An image state outside a dielectric in a parallel magnetic field

The image charge is 0.5, so v = 0.125/z. In atomic units H = −½ d²/dz² + V on the continuum z > 0, with a hard wall at 0 and V = −v + 0.00005z², for B = 0.01 and an orbit centred on the wall. Enclose E, the lowest level.

Bounds are rounded outwards (lower ones down, upper ones up), and coefficients so as to lower each tangent and raise the parabola; even an exact value may get a small safety margin. Gaps and percentages come from the printed numbers.

Since V ≥ −0.125/z, the Coulomb level with no nodes, n = 1, gives E ≥ −0.125²/(2·1²) = −1/128. V is convex in 1/z, so it lies above its tangent at z = 6.7, 0.00673 − 0.1551/z. Hence E ≥ 0.00673 − 0.1551²/(2·1²) ≥ −0.0053. V is concave in z², so it lies below the parabola −0.01874 + 0.0001126z² that touches at z = 10. Its frequency is ω = √0.0002252, so E ≤ −0.01874 + 1.5ω ≤ 0.00377.

The positive function ψ = z (z + 460)^(1104) exp(−2.525z) has
  Hψ/ψ = V − 3.1878125 + 0.125/z + 2790/(z + 460) − 608856/(z + 460)².
Interval arithmetic shows that this exceeds −0.0031 everywhere, so by Barta's theorem E does too.
Some values, each from the unrounded v:
z | V | tangent | parabola | Hψ/ψ
0.2 | −0.625 | −0.769 | −0.0187 | −1.20e-4
0.8 | −0.156 | −0.187 | −0.0187 | −5.02e-4
2 | −0.0623 | −0.0708 | −0.0183 | −0.00118
4 | −0.0305 | −0.0320 | −0.0169 | −0.00208
6 | −0.0190 | −0.0191 | −0.0147 | −0.00266
8 | −0.0124 | −0.0127 | −0.0115 | −0.00293
10 | −0.00750 | −0.00878 | −0.00748 | −0.00289
20 | 0.0138 | −0.00103 | 0.0263 | 0.00208
40 | 0.0769 | 0.00285 | 0.161 | 0.0368

Temple's E ≥ ⟨H⟩ − variance/(ρ − ⟨H⟩) needs a floor ρ under all but one level. The tangent at z = 13, with n = 2, gives 0.02534 − 0.3448²/(2·2²) ≥ 0.01047. That is used as ρ. The trial φ = z (1 + 0.105z)exp(−0.23z) has Hφ = z (0.008725 − 0.00277725z)exp(−0.23z) + (V + 0.125/z)φ, so ⟨H⟩ ≈ 0.014704647 − 0.021366281 + 0.004588006 = −0.002073628, the first term being kinetic, with variance 9.31e-6. Subtracting 9.31e-6/0.0125 gives E ≥ −0.00282.

Lehmann's and Ritz's bounds from z (1 + (α − 0.125)z)exp(−αz), with a geometric sequence of α chosen afresh in each row. The moments (uncertified) are Ritz's, and the variance is that of the mixture with the highest Temple bound. Gaps are relative to the last ⟨v⟩.
functions | first α | ratio | ⟨z⟩ | ⟨v⟩ | variance | lower | upper | gap/⟨v⟩ | seconds, given the α
1 | 0.23 | – | 8.42 | 0.0214 | 9.3e-6 | −0.00282 | −0.00207 | 0.035 | 0.007
2 | 0.28 | 1.2 | 8.22 | 0.0212 | 2.2e-6 | −0.00241 | −0.00223 | 0.0085 | 0.01
3 | 0.2 | 1.2 | 8.20 | 0.0212 | 7.2e-7 | −0.002308 | −0.002254 | 0.0025 | 0.01
5 | 0.2 | 1.2 | 8.18 | 0.0212 | 2.1e-7 | −0.002277 | −0.002261 | 7.5e-4 | 0.01
8 | 0.2 | 1.2 | 8.18 | 0.0212 | 5.6e-9 | −0.00226308 | −0.00226264 | 2.1e-5 | 0.02
12 | 0.09 | 1.2 | 8.18 | 0.0212 | 1.9e-10 | −0.002262696 | −0.002262681 | 7.1e-7 | 0.03

So −0.002262696 ≤ E ≤ −0.002262681. Half of the variance comes from z < 19 with one function, and from z < 49 with 12. Relative to ⟨v⟩, the earlier lower bounds fall short of the best upper one by 26% (Coulomb), 14% (tangent) and 3.9% (Barta).

Varying B:
B | tangent | parabola | lower | upper
0.0035 | −0.00746 | −0.00198 | −0.006817 | −0.006816
0.007 | −0.00647 | 0.00091 | −0.004618 | −0.004617
0.01 | −0.0053 | 0.00377 | −0.002263 | −0.002262
0.014 | −0.00344 | 0.00793 | 0.001275 | 0.001277
0.028 | 0.00466 | 0.02398 | 0.015549 | 0.015555